Temple's bound for H₈⁷⁺ as a bicapped trigonal antiprism

Nuclei 1–3 (charge 1) are at height z = 1, 1.5 from the z axis, at azimuths 0°, 120° and 240°; nuclei 4–6 (charge 1) are at height z = −1, 1.5 from the z axis, at azimuths 60°, 180° and 300°; nucleus 7 (charge 1) is at (0,0,4); nucleus 8 (charge 1) is at (0,0,−4). They are held fixed. An electron in ℝ³, at distances r₁, …, r₈ from them, has H = −½Δ − 1/r₁ − … − 1/r₈ in atomic units. We enclose its ground energy E from a trial function's mean ⟨H⟩ and variance σ².

Bounds are rounded outwards (lower ones down, upper ones up), and gaps come from the printed numbers. Each basis's ⟨H⟩ and Eckart's numerator are rounded up, and ρ and Eckart's denominator down.

The point group D₃d makes the sites within {1–6} and {7,8} equivalent. The distances, which the sums use unrounded, are
site | to 1 | to 2 | to 3 | to 4 | to 5 | to 6 | to 7 | to 8 | others' charge/distance, summed | ⟨H⟩ in its 1s orbital
1 | 0 | 2.60 | 2.60 | 2.5 | 3.61 | 2.5 | 3.35 | 5.22 | 2.34 | −2.80
7 | 3.35 | 3.35 | 3.35 | 5.22 | 5.22 | 5.22 | 0 | 8 | 1.59 | −2.09

The ground state has no node, so the group leaves it unchanged, and all trial functions below are invariant too. If ρ is at most the next level of that symmetry, then ⟨(H−E)(H−ρ)⟩ ≥ 0, so E ≥ ⟨H⟩ − σ²/(ρ − ⟨H⟩) once ⟨H⟩ < ρ. Birman–Schwinger with N Sturmian shells on each of the 8 sites and a bounded tail certifies these floors under the first three such levels:
N | lowest | second | third | time
2 | −5.58 | −5.56 | −4.22 | 10 ms
4 | −3.49 | −2.92 | −2.41 | 10 ms
6 | −3.32 | −2.36 | −2.06 | 20 ms
8 | −3.29 | −2.27 | −2.02 | 50 ms
12 | −3.29 | −2.24 | −2.01 | 0.3 s
17 | −3.280 | −2.236 | −2.006 | 2.7 s
So take ρ = −2.24.

As a first trial function u, add up
10e^(−0.5rᵢ²) + 5e^(−3rᵢ²) for i = 1–6;
e^(−0.5rᵢ²) for i = 7,8.
With T = −½Δ and V = T − H, normalized u has ⟨T⟩ = 0.434, ⟨V⟩ = 3.606, ‖Tu‖² = 0.735, 2⟨Tu,Vu⟩ = 4.220 and ⟨V²⟩ = 13.960. So ⟨H⟩ is in [−3.172, −3.171] and σ² = ‖Hu‖² − ⟨H⟩² ≈ 0.735 − 4.220 + 13.960 − 10.058, from unrounded integrals, is at most 0.417, which gives E ≥ −3.172 − 0.417/0.931 ≥ −3.62.

Now give each site Gaussians with exponents 0.025×2.5ʲ, j = 0–31 for s, 1–10 for p, 1–6 for d and 2–4 for f, and keep their combinations of that symmetry; the interval integrals take 10 s. Temple uses the Ritz vector, and Lehmann's bound is Temple's maximized over the basis, which grows in j or in angular momentum, whichever gives the smaller σ². The split is the percentage of σ² within 0.12 of a site, from 0.12 to 1.2, and beyond 1.2 (uncertified).
basis | size | ⟨H⟩ | σ² ≤ | split | Temple | Lehmann | its gap/(−E)
s, j≤3 | 8 | −3.151 | 0.489 | 29/49/22 | −3.69 | −3.61 | 14%
sp, j≤3 | 17 | −3.233 | 0.317 | 38/51/11 | −3.56 | −3.52 | 8.8%
sp, j≤6 | 32 | −3.270 | 0.196 | 79/14/7 | −3.47 | −3.43 | 4.9%
sp, j≤10 | 52 | −3.2718 | 0.0546 | 65/11/24 | −3.325 | −3.317 | 1.4%
sp, j≤15 | 62 | −3.2719 | 0.0230 | 17/26/57 | −3.295 | −3.287 | 0.46%
spd, j≤15 | 86 | −3.27842 | 0.00421 | 85/3/12 | −3.2825 | −3.2823 | 0.12%
spd, j≤20 | 96 | −3.278422 | 0.001000 | 37/14/49 | −3.27939 | −3.27924 | 0.025%
spdf, j≤20 | 114 | −3.278547 | 0.000377 | 96/1/3 | −3.27892 | −3.27891 | 0.011%
spdf, j≤25 | 124 | −3.2785474 | 5.35×10⁻⁵ | 72/8/20 | −3.278599 | −3.278596 | 0.0015%
spdf, j≤31 | 136 | −3.2785474 | 1.93×10⁻⁵ | 22/22/56 | −3.278566 | −3.278564 | 0.00051%
In the last row Temple's bound is 1.93×10⁻⁵/1.04 ≈ 1.9×10⁻⁵ under ⟨H⟩, and beats the Sturmian floor −3.280.

Raising the top exponent from 2.3×10⁶ to 2.2×10⁸ divides σ² by 7.0 and lifts Temple's bound by 0.00032, while the unrounded ⟨H⟩ moves by less than 10⁻⁹. A missing cusp costs variance in proportion to (charge × ψ)² at the site. The best ψ has |ψ| = 0.22 at {1–6} and |ψ| = 0.012 at {7,8}, which, counting every site, predicts shares of 100% and <1%; within 0.12 of the sites, the row spdf, j≤20 has 100% and <1%. In the row sp, j≤15, Lehmann's vector cuts Temple's error, measured from −3.2785474, 1.9-fold although only 94% of it is the wanted state; 6% is the last row's second Ritz state, at −2.23.

Leaving out some of the 136 functions moves the two unrounded bounds as follows:
left out | ⟨H⟩ rises by | Lehmann falls by
j>10 | 5.4×10⁻⁶ | 0.031
exponents up to 0.0625 | 3.4×10⁻⁷ | 1.2×10⁻⁶
p | 0.0017 | 0.0079
d | 0.0015 | 0.0023
f | 0.00013 | 0.00033
those on {1–6} | 0.20 | 0.28
those on {7,8} | 5.5×10⁻⁵ | 3.3×10⁻⁵

The second level's floor from N = 2, −5.56, is under E itself and can't serve as ρ. With ρ = −2.92 from N = 4, Temple's last gap would be 5.4×10⁻⁵ in place of 1.9×10⁻⁵. Ignoring symmetry, ρ couldn't exceed the first excited level, about −2.777 (uncertified), which would widen the gap at least 2.0-fold. Lehmann's method with two levels under ρ = −2.01 gives E ≥ −3.278561. Its floor for the second level of this symmetry, with the second Ritz value, puts that level in [−2.23400, −2.23357], which is [1.04454, 1.04500] above E. By Eckart's inequality, at most (⟨H⟩ − E)/(ρ − E) ≤ 1.4×10⁻⁵/1.03 ≤ 1.4×10⁻⁵ of the last Ritz vector's squared norm lies outside the true state. Altogether −3.278561 ≤ E ≤ −3.2785474.